Pairing of 36 active electrons in shells of a spherical metal cluster: quasi-spin bounds

Above three frozen levels, the model keeps six levels (2s, 1f, 2p, 1g, 2d, 1h) at ε = 0, 1, 2.1, 2.8, 4.4, 4.9 (in model units), with room for Ω = 1, 7, 3, 9, 5, 11 time-reversed pairs. All 36 electrons are paired (seniority 0). With p_j pairs in level j, and S₊ = Σ S_j₊ creating a pair in any state,
H = 2 p₂ + 4.2 p₃ + 5.6 p₄ + 8.8 p₅ + 9.8 p₆ − G S₊S₋, G = 0.2.
Bound the lowest energy E in this sector.

Bounds are rounded outwards (lower ones down, upper ones up), and the terms that go into them to the safe side. Gaps come from the printed numbers, unless stated otherwise.

The levels are quasi-spins 1/2, 7/2, 3/2, 9/2, 5/2, 11/2, with S_j₊S_j₋ = p_j(Ω_j − p_j + 1). The Fermi sea p = (1, 7, 3, 7, 0, 0) gives E ≤ 65.8 − 0.2·(1·1 + 7·1 + 3·1 + 7·3) = 59.4. The total quasi-spin is ≤ 18, so its Casimir gives S₊S₋ ≤ 18·19 = 342 and E ≥ 65.8 − 0.2·342 = −2.6. The state φ that attains 342 fills each level to 1/2, and has energy (1/2)·228.8 − 68.4 ≤ 46.00.

Schur complement. The state φ draws 18 of 36 places without replacement, so its energy variance is (18·18/35)·[1806.8/36 − (228.8/36)²] ≤ 90.682. Orthogonal to φ the quasi-spin is ≤ 17, so S₊S₋ ≤ 17·18 and H ≥ 65.8 − 0.2·306 = 4.6. The lower root of (46 − E)(4.6 − E) = 90.682 gives E ≥ 2.51.

Pair vibrations (RPA). Close the lowest four levels, with 20 pairs and energy 77. Let b = S_j₋/√Ω_j above and S_j₊/√Ω_j below. Then b†b is at most the number of excitations and [b, b†] ≤ 1, so Bogoliubov's sum of squares for true bosons, if stable, still bounds H from below. Give the bosons the coupling 0.064, and bound the other 0.136 of G by the Casimir. The modes solve
1/z + 7/(z − 2) + 3/(z − 4.2) + 9/(z − 5.6) + 5/(8.8 − z) + 11/(9.8 − z) = 1/0.064.
At z = 7.061 the left side is at most 0.14163 + 1.38313 + 1.04859 + 6.16017 + 2.87522 + 4.01607 < 1/0.064, so this chemical potential is stable, and the roots below that are ≤ 0.051, 2.402, 4.38 and 7.061. Their shifts from the closed levels give the zero-point energy, and the two missing pairs count at the chemical potential, so E ≥ 77 − 2·7.061 − (0.051 − 0) − (2.402 − 2) − (4.38 − 4.2) − (7.061 − 5.6) − 0.136·342 ≥ 14.27.

Barta. No off-diagonal element of H is positive, so E is at least the least local energy Hψ/ψ of any ψ > 0. With the amplitude Π x_j^p_j on each placement of the 18 pairs, Hψ/ψ = Σ 2ε_j p_j − G[18 + (Σ p_j/x_j)(Σ (Ω_j − p_j) x_j)]. For x = 1, 0.84, 0.77, 0.6, 0.36, 0.35, the five lowest of the 3,210 fillings p and the highest are
(1, 7, 3, 7, 0, 0): 65.8 − 0.2·(18 + 24.897·6.85) ≥ 28.09
(1, 7, 2, 8, 0, 0): 67.2 − 0.2·(18 + 25.265·7.02) ≥ 28.12
(1, 7, 1, 9, 0, 0): 68.6 − 0.2·(18 + 25.6321·7.19) ≥ 28.14
(1, 7, 0, 5, 5, 0): 86 − 0.2·(18 + 31.556·8.56) ≥ 28.37
(1, 7, 0, 9, 1, 0): 73.2 − 0.2·(18 + 27.1112·7.6) ≥ 28.39
(0, 0, 3, 9, 0, 6): 121.8 − 0.2·(18 + 36.039·10.43) ≥ 43.02
So E ≥ 28.09.

Two-level pieces. Write H as a sum of five pieces, each with one step of the spectrum and a share of G, so that E is at least the sum of their minima. With q pairs above level k, a piece is tridiagonal in q, for two quasi-spins that Perron–Frobenius makes maximal.
k | piece | quasi-spins | q | lowest ≥
1 | 2 q − 0.002 S₊S₋ | 1/2, 35/2 | 17 to 18 | 33.351
2 | 2.2 q − 0.042 S₊S₋ | 4, 14 | 10 to 18 | 12.152
3 | 1.4 q − 0.036 S₊S₋ | 11/2, 25/2 | 7 to 18 | 2.382
4 | 3.2 q − 0.094 S₊S₋ | 10, 8 | 0 to 16 | −13.450
5 | 1 q − 0.026 S₊S₋ | 25/2, 11/2 | 0 to 11 | −5.377
Piece 1 has diagonal (33.352, 35.352) and off-diagonal −0.002·(18). Shifted by −33.351, its pivots are 0.00100, 0.71 > 0.
Summing all five, E ≥ 29.05.

The projected BCS state (S₁₊ + 0.8 S₂₊ + 0.59 S₃₊ + 0.48 S₄₊ + 0.3 S₅₊ + 0.26 S₆₊)¹⁸|0⟩/18! has a squared norm of about 0.0162, the t¹⁸ coefficient of (1 + t) (1 + 0.64 t)⁷ (1 + 0.3481 t)³ (1 + 0.2304 t)⁹ (1 + 0.09 t)⁵ (1 + 0.0676 t)¹¹. It has ⟨p⟩ ≈ 0.853, 5.51, 1.99, 5.07, 1.64, 2.93 and, from unrounded values, Σ 2ε_j⟨p_j⟩ ≤ 90.9771 and ⟨S₊S₋⟩ ≥ 285.643, so E ≤ 90.9771 − 0.2·285.643 ≤ 33.849. Barta's least and greatest local energies Hψ/ψ for a converged ψ > 0 (3,210 components, 0.1 s) give 33.834 ≤ E ≤ 33.835, with ⟨p⟩ ≈ 0.854, 5.50, 2.00, 5.10, 1.62, 2.92. That upper bound is a gain of 25.565 on the sea, of which this projected state misses 0.055%.

The column G = 0.2 gives the gap from each lower bound above to 33.835, as a share of that gain. The other two use their own gains, and retuned, unrounded bounds.
method | G = 0.05 | G = 0.2 | G = 0.8 | time
Casimir | 2173% | 143% | 22% | <1 ms
Schur | 2182% | 123% | 10% | 1 ms
bosons | 82% | 77% | 14% | 0.1 s
Barta | 327% | 22% | 1.0% | 50 ms
two-level pieces | 261% | 19% | 0.87% | 0.1 s